Boundary terms in a cluster bound for the site-dependent Hubbard model on the two-leg ladder at n = 7/4

Spin-½ electrons move on an infinite one-dimensional lattice with sites A, B, C and D in each cell. Each cell's bonds, with the far end's cell offset in brackets, are of two types:
  α (legs): A–C, B–D, C–A(1), D–B(1), with t = 1
  β (rungs): A–B, C–D, with t = 0.7
Each site has three bonds.

  H = −Σ_bonds t T_ij + Σ_sites U d_i,

with T_ij = Σ_σ (c†_iσ c_jσ + h.c.), n_i = n_i↑ + n_i↓ and d_i = n_i↑ n_i↓. Here U = 12 on A and D; U = 0 on B and C. There are n = 7/4 electrons per site, or 7 per cell, and e is the ground-state energy per site.

Take the cluster A0 B0 C0 D0 A1 B1, with sites numbered 1 to 6 in that order. Sites are named by position, so B1 is site B of cell 1. Which equalities between the means of equivalent operators raise its lower bound on e most, starting from equal weights?

Bounds are rounded outwards (lower ones down, upper ones up). Gaps and percentages come from the printed numbers.

Averaging a ground state over the lattice's symmetries keeps its energy and gives equivalent terms equal means. The equivalent sites are A ~ D and B ~ C. So if a cluster operator h has the same total coefficient, for each type of term, as one cell of H − μ Σ n_i, then 4e − 7μ = ⟨h⟩, which is at least the lowest level λ of h over all sectors of particle number and Sᶻ. Each bound has its own best μ, and a cluster's means refer to a mixture of the lowest states of h with the right density. The cluster has the bonds α 13 24 35 46, β 12 34 56. Equal weights give
  h = −(T_13 + T_24 + T_35 + T_46) − (7/15)(T_12 + T_34 + T_56) + 8(d_1 + d_4 + d_5) − μ[(2/3)(n_1 + n_2 + n_3 + n_4 + n_5 + n_6)],
and e ≥ 2.8686 at μ ≈ 12.32. The largest sector has 400 states. Some of the means that should agree are (uncertified)
  d_1 0.591, d_4 0.380;
  T_13 0.215, T_24 0.185;
  T_12 0.126, T_34 0.229;
  n_1 1.591, n_4 1.380;
  n_2 1.985, n_3 1.968.

Upper bounds come from trial states. Uncorrelated sites, filled at random so as to minimize just the on-site terms, have energy 3. A Hartree–Fock state (local spins up to 0.24, a net spin of 0.12 per site) gives e ≤ 2.9118. Matrix-product states of bond dimension 16, 40 and 100 give e ≤ 2.8988, 2.8978 and 2.8976. A gap is the distance from a lower bound to 2.8976, relative to the energy 3 − 2.8976 = 0.1024 gained over the uncorrelated sites.

If operators F and G are equivalent in the lattice, a multiple of F − G may be added to h, and the best one forces ⟨F⟩ = ⟨G⟩. Below, operators are averaged over the permutations generated by (1 5)(2 6). We write S_i for the spin at i and S_ij = ½ c†_i σ c_j + h.c. (σ being the Pauli matrices). For the five types of operator whose means disagree most, among simple ones on up to three orbitals, imposing just the most violated relation gives
  n_1 n_2 n_3 − n_2 n_3 n_4, with mean 0.835: e ≥ 2.8707;
  n_1 n_2 − n_3 n_4, with mean 0.450: e ≥ 2.8711;
  n_2 d_1 − n_3 d_4, with mean 0.432: e ≥ 2.8708;
  n_3 d_1 − n_2 d_4, with mean 0.408: e ≥ 2.8705;
  n_1 n_3 − n_2 n_4, with mean 0.390: e ≥ 2.8703.
Each step below makes such trials and keeps the best, reoptimizing all coefficients. An arrow is a translation, and ~ another symmetry.
step | F | G | their sites | ⟨F⟩, ⟨G⟩ before | both after | lower bound | its rise as a share of the starting gap
1 | n_1 n_2 | n_3 n_4 | A0 B0 ~ C0 D0 | 3.156, 2.706 | 3.005 | 2.8711 | 8.6%
2 | d_2 T_13 | d_3 T_24 | B0 A0 C0 ~ C0 B0 D0 | 0.235, 0.148 | 0.181 | 2.8761 | 17%
3 | S_1·S_34 | S_4·S_12 | A0 C0 D0 ~ D0 A0 B0 | 0.035, 0.015 | 0.027 | 2.8785 | 8.3%
4 | n_1 T_24 | n_4 T_13 | A0 B0 D0 ~ D0 A0 C0 | 0.314, 0.299 | 0.306 | 2.8792 | 2.4%
5 | n_2 n_3 n_4 | n_1 n_2 n_3 | B0 C0 D0 ~ A0 B0 C0 | 5.939, 5.933 | 5.939 | 2.8808 | 5.5%
6 | n_3 T_12 | n_2 T_34 | C0 A0 B0 ~ B0 C0 D0 | 0.326, 0.306 | 0.322 | 2.8823 | 5.2%

At step 3 the largest mismatch, 0.038 between n_2 T_34 and n_3 T_12, would have gained 0.0006, against 0.0024 for the one kept. Steps 1, 2, 3, 4, 5 and 6 bring in operators that h did not contain. Rounded to three decimals, the final certificate, at μ = 12.246, adds to h
  7.832(n_1 n_2 − n_3 n_4) − 1.824(d_2 T_13 − d_3 T_24) + 1.465(S_1·S_34 − S_4·S_12) + 0.011(n_1 T_24 − n_4 T_13) + 3.925(n_2 n_3 n_4 − n_1 n_2 n_3) + 0.458(n_3 T_12 − n_2 T_34).
With 0, 1, 2, … electrons the lowest levels are about 0.00, −10.04, −24.76, −40.69, −56.25, −64.39, −72.40, −72.73, −73.18, −74.07, −74.193, −74.193, −73.97. The proved minimum gives e ≥ [−74.1928 + 12.246 × 7]/4 = 2.8823.

Optimizing the weights of H's terms imposes 5 relations and gives 2.8823. Whole families, with P_ij = c†_i↑ c†_i↓ c_j↓ c_j↑ + h.c., X_ij = Σ_σ (c†_iσ c_jσ + h.c.) n_i,−σ, Y_ij = Σ_σ (c†_iσ c_jσ + h.c.)(n_i,−σ − n_j,−σ)² and R_kij = c†_k↑ c†_k↓ (c_i↓ c_j↑ + c_j↓ c_i↑) + h.c., add next to nothing to that. The trials were of n_i n_j, S_i·S_j, X_ij, n_i d_j, d_i d_j, n_k T_ij, S_k·S_ij, R_kij, d_k T_ij, n_k n_i n_j, n_k S_i·S_j, d_k S_i·S_j, d_i, P_ij and Y_ij, alone and in combination.

The gap 0.0153 of the best bound splits among the terms of H by the difference of their uncertified means:
term | coefficient per site | mean in the bound | in the best trial state | part of the gap
d_i on A and D | 6 | 0.51913 | 0.51647 | −0.01596
T_ij on α bonds | −1 | 0.17582 | 0.14788 | 0.02794
T_ij on β bonds | −0.35 | 0.16174 | 0.15256 | 0.00321
These approximate parts add up to 0.01519.

Result: 2.8823 ≤ e ≤ 2.8976, a gap of 15%. The lower bound comes from step 6, as worked above. The best mean-field energy found, 2.9118, is too high by 0.0142 to 0.0295.